Thermal magnetization of the spin-½ Heisenberg antiferromagnet in a field on the two-leg ladder at T = 5

The infinite two-leg ladder has sites A and B in each cell (x). With a bare letter meaning cell 0, the bonds of type 1 are the translates of A–A(1) and B–B(1); those of type 2 are the translates of A–B. Each site has Pauli matrices σ = (X, Y, Z), and H is the sum of σᵢ·σⱼ over bonds of type 1, (1/2) σᵢ·σⱼ over bonds of type 2 and −Zᵢ over sites. Bound ⟨Z₁⟩, where spin 1 is on A, in any equilibrium state at temperature T = 5 that has all of H's symmetries.

Bounds are rounded outwards (lower ones down, upper ones up), unless marked "about". Gaps come from the printed numbers.

In equilibrium no local operator a can lower the free energy, which gives the energy–entropy balance ⟨a†[H,a]⟩/T ≥ ⟨a†a⟩ ln(⟨a†a⟩/⟨aa†⟩). The right side is convex, and so at least its tangent (1 + t)⟨a†a⟩ − c⟨aa†⟩ whenever c ≥ eᵗ.

Number the nearby sites 2 = A(1), 3 = A(−1), 4 = B, 5 = A(2), 6 = B(1). Then [H, X₁] = −2iZ₁Y₂ − 2iZ₁Y₃ + 2iY₁Z₂ + 2iY₁Z₃ − iZ₁Y₄ + iY₁Z₄ − 2iY₁ and [H, Z₁] = −2iY₁X₂ − 2iY₁X₃ + 2iX₁Y₂ + 2iX₁Y₃ − iY₁X₄ + iX₁Y₄, and so on. Symmetry, with complex conjugation, reduces the averages needed below to m₁ = ⟨Z₁⟩, m₂ = ⟨X₁X₂⟩, m₃ = ⟨Z₁Z₂⟩, m₄ = ⟨X₁X₄⟩ and m₅ = ⟨Z₁Z₄⟩. Each inequality is scaled to whole numbers.

For a lower bound:
a = X₂ + iY₂ has ⟨a†a⟩ = 2 − 2m₁, ⟨aa†⟩ = 2 + 2m₁ and ⟨a†[H,a]⟩ = −4 + 14m₁ − 8m₂ − 8m₃ − 2m₄ − 2m₅, and with t = 1/2, c = 5/3 gives −7 + 137m₁ − 24m₂ − 24m₃ − 6m₄ − 6m₅ ≥ 0.
The positive operator (1 + Z₃)(1 + Z₁) gives 1 + 2m₁ + m₃ ≥ 0.
Added with weights 1, 21, these make 14 + 179m₁ − 24m₂ − 3m₃ − 6m₄ − 6m₅ ≥ 0. As no m exceeds 1 in size, m₁ ≥ −53/179, about −0.296.

For an upper bound:
a = X₂ − iY₂ has ⟨a†a⟩ = 2 + 2m₁, ⟨aa†⟩ = 2 − 2m₁ and ⟨a†[H,a]⟩ = 4 − 6m₁ − 8m₂ − 8m₃ − 2m₄ − 2m₅, and with t = 1, c = 11/4 gives 23 − 107m₁ − 16m₂ − 16m₃ − 4m₄ − 4m₅ ≥ 0.
The positive operator (1 + X₁X₃)(1 + Y₁Y₃) gives 1 + 2m₂ − m₃ ≥ 0.
The positive operator (1 − Z₃)(1 − Z₁) gives 1 − 2m₁ + m₃ ≥ 0.
Added with weights 1, 7, 22, these make 52 − 151m₁ − 2m₂ − m₃ − 4m₄ − 4m₅ ≥ 0. As no m exceeds 1 in size, m₁ ≤ 63/151, about 0.417.

Imposing this for every a on k connected sites, at 12 equally spaced t up to ±1.1, with stationarity and positive density matrices on k + 1 sites, is a semidefinite program. Gaps are relative to a 14-site cluster's uncertified 0.12.
k | shapes of k sites | unknown averages | m₁ ≥ | m₁ ≤ | gap | time
1 | 1 | 5 | −0.232 | 0.372 | 503% | 0.09 s
2 | 2 | 16 | −0.002 | 0.228 | 192% | 0.3 s
3 | 2 | 80 | 0.036 | 0.193 | 131% | 4 s

At k = 3, the range is [−1.000, 1.000] without the balance inequalities, [−0.057, 0.326] with only the negative t, [0.033, 0.193] with only the positive t, and [0.034, 0.197] with four t up to ±0.9. Leaving out stationarity changes neither end by as much as 0.001. At other temperatures, with the t spaced to suit, it is [0.038, 0.050] at T = 20, [0.054, 0.100] at T = 10, [−0.052, 0.319] at T = 5/2 and [−0.136, 0.386] at T = 5/4.